Is there a gap in a qutrit chain with the moves 01 ↔ 10, 02 ↔ 20 and 12 ↔ 21?

Each site of an infinite chain has the states |0⟩, |1⟩, |2⟩, and H = Σhᵢ, where hᵢ acts on 2 consecutive sites as P₁ + P₂ + P₃ + P₄, with orthogonal projectors on
P₁: 3|01⟩ − 2|10⟩
P₂: 3|02⟩ − |20⟩
P₃: |12⟩ − 3|21⟩
P₄: |11⟩
Bound Δ, the infimum of the positive spectrum over all finite defects and domain walls between zero-energy states.

All bounds are rounded outwards (lower ones down, upper ones up). The factor after “at least” comes from the printed bounds, and is rounded down.

The moves conserve the counts N(1) and N(2). Up to period 3, the repeating patterns on which no term acts are 0 and 2.

Upper bounds. H maps a finite defect in such patterns only to other shapes and positions of it, and any positive level among these is at least Δ (z is the Bloch phase per step, tried at ±1). A search of hundreds of defects for low levels gave these examples:
- …000 2 000… only hops, in steps of 1. On it 10H = 10 − 3z − 3z⁻¹. At z = 1 this is 2/5.
- …000 1 000… only hops, in steps of 1. On it 13H = 13 − 6z − 6z⁻¹. At z = 1 this is 1/13.

On 3 sites, h₁+h₂ splits the strings on which it acts into connected classes:
001 010 100: [[9,−6,0], [−6,13,−6], [0,−6,4]]/13, eigenvalues 0, 7/13, 19/13
002 020 200 (and 2 more with this spectrum): [[9,−3,0], [−3,10,−3], [0,−3,1]]/10, eigenvalues 0, 7/10, 13/10
011 101 110: [[22,−6,0], [−6,13,−6], [0,−6,17]]/13, eigenvalues 7/13, 19/13, 2
012 021 102 120 201 210: [[103,−39,−60,0,0,0], [−39,234,0,0,−39,0], [−60,0,157,−39,0,0], [0,0,−39,26,0,−39], [0,−39,0,0,103,−60], [0,0,0,−39,−60,157]]/130, characteristic polynomial x(x − 2)(1300x² − 2600x + 967)², eigenvalues 0, 0.494 (×2), 1.51 (×2), 2
111: 2
112 121 211: [[11,−3,0], [−3,10,−3], [0,−3,19]]/10, eigenvalues 7/10, 13/10, 2

Lower bounds. Let εₘ be the least nonzero level of m consecutive terms with open ends. Terms more than 1 apart commute, so their products are ≥ 0, and ‖h‖ ≤ 1. Squaring the block and adding its translates, as Knabe did, then gives Δ ≥ (mεₘ − 1)/(m − 1), which no length below makes positive. Gosset and Mozgunov's weights j(m + 1 − j) on the terms give (28/27)(ε₆ − 3/28) at m = 6. A semidefinite program also finds a γ for which H² − γH splits into positive m-term pieces and positive distant products, so Δ ≥ γ.
m | largest matrix | εₘ ≥ | in the class of | Gosset–Mozgunov | unknowns in the program | γ | seconds
2 | 6 | 0.4938 | 012 | none | 4 | 0.0769230 | 0.05
3 | 12 | 0.3120 | 0012 | 1/60 | – | not run | 0.02
4 | 30 | 0.2285 | 00012 | 0.0339 | – | not run | 0.03
5 | 90 | 0.1833 | 000012 | 0.0442 | – | not run | 0.06
6 | 210 | 0.1560 | 0000012 | 0.0506 | – | not run | 0.2

A short certificate, checked exactly, is M = {h₁,h₂} + ΣᵢΣ_P aᵢ(P) Pᵢ ≥ 0, where h = ΣP:
projector | a₁, a₂ | 1 − Σa
P₁ | 6/13, 6/13 | 1/13
P₂ | 1/3, 23/39 | 1/13
P₃ | 2/3, 10/39 | 1/13
P₄ | 1/2, 11/26 | 1/13
The anticommutators have total weight 1 at distance 1, as in H², and farther terms commute and have products ≥ 0. So the translates of M add up to at most H² − (1/13)H, and Δ ≥ 1/13. On each class of connected states on which a term acts, M is
001 010 100: [[54,−90,36], [−90,150,−60], [36,−60,24]]/169, eigenvalues 0 (×2), 228/169
002 020 200 (and 1 more with this spectrum): [[2070,−1743,351], [−1743,2102,−507], [351,−507,130]]/3900, eigenvalues 0, 0.0963, 1.01
011 101 110: [[719,−336,72], [−336,300,−276], [72,−276,425]]/338, eigenvalues 0.00471, 1.36, 2.90
012 021 102 120 201 210: eigenvalues 0, 0.000546, 0.0130, 1.53, 1.58, …
111: 38/13
112 121 211: [[2830,−1587,351], [−1587,1862,−3003], [351,−3003,11010]]/3900, eigenvalues 0.0477, 0.907, 3.07
122 212 221: [[260,−897,351], [−897,3142,−1353], [351,−1353,900]]/3900, eigenvalues 0, 0.0714, 1.03

The certificate meets the last defect's level, so Δ = 1/13 exactly. The level ε₆ exceeds Δ by a factor of at least 2.0.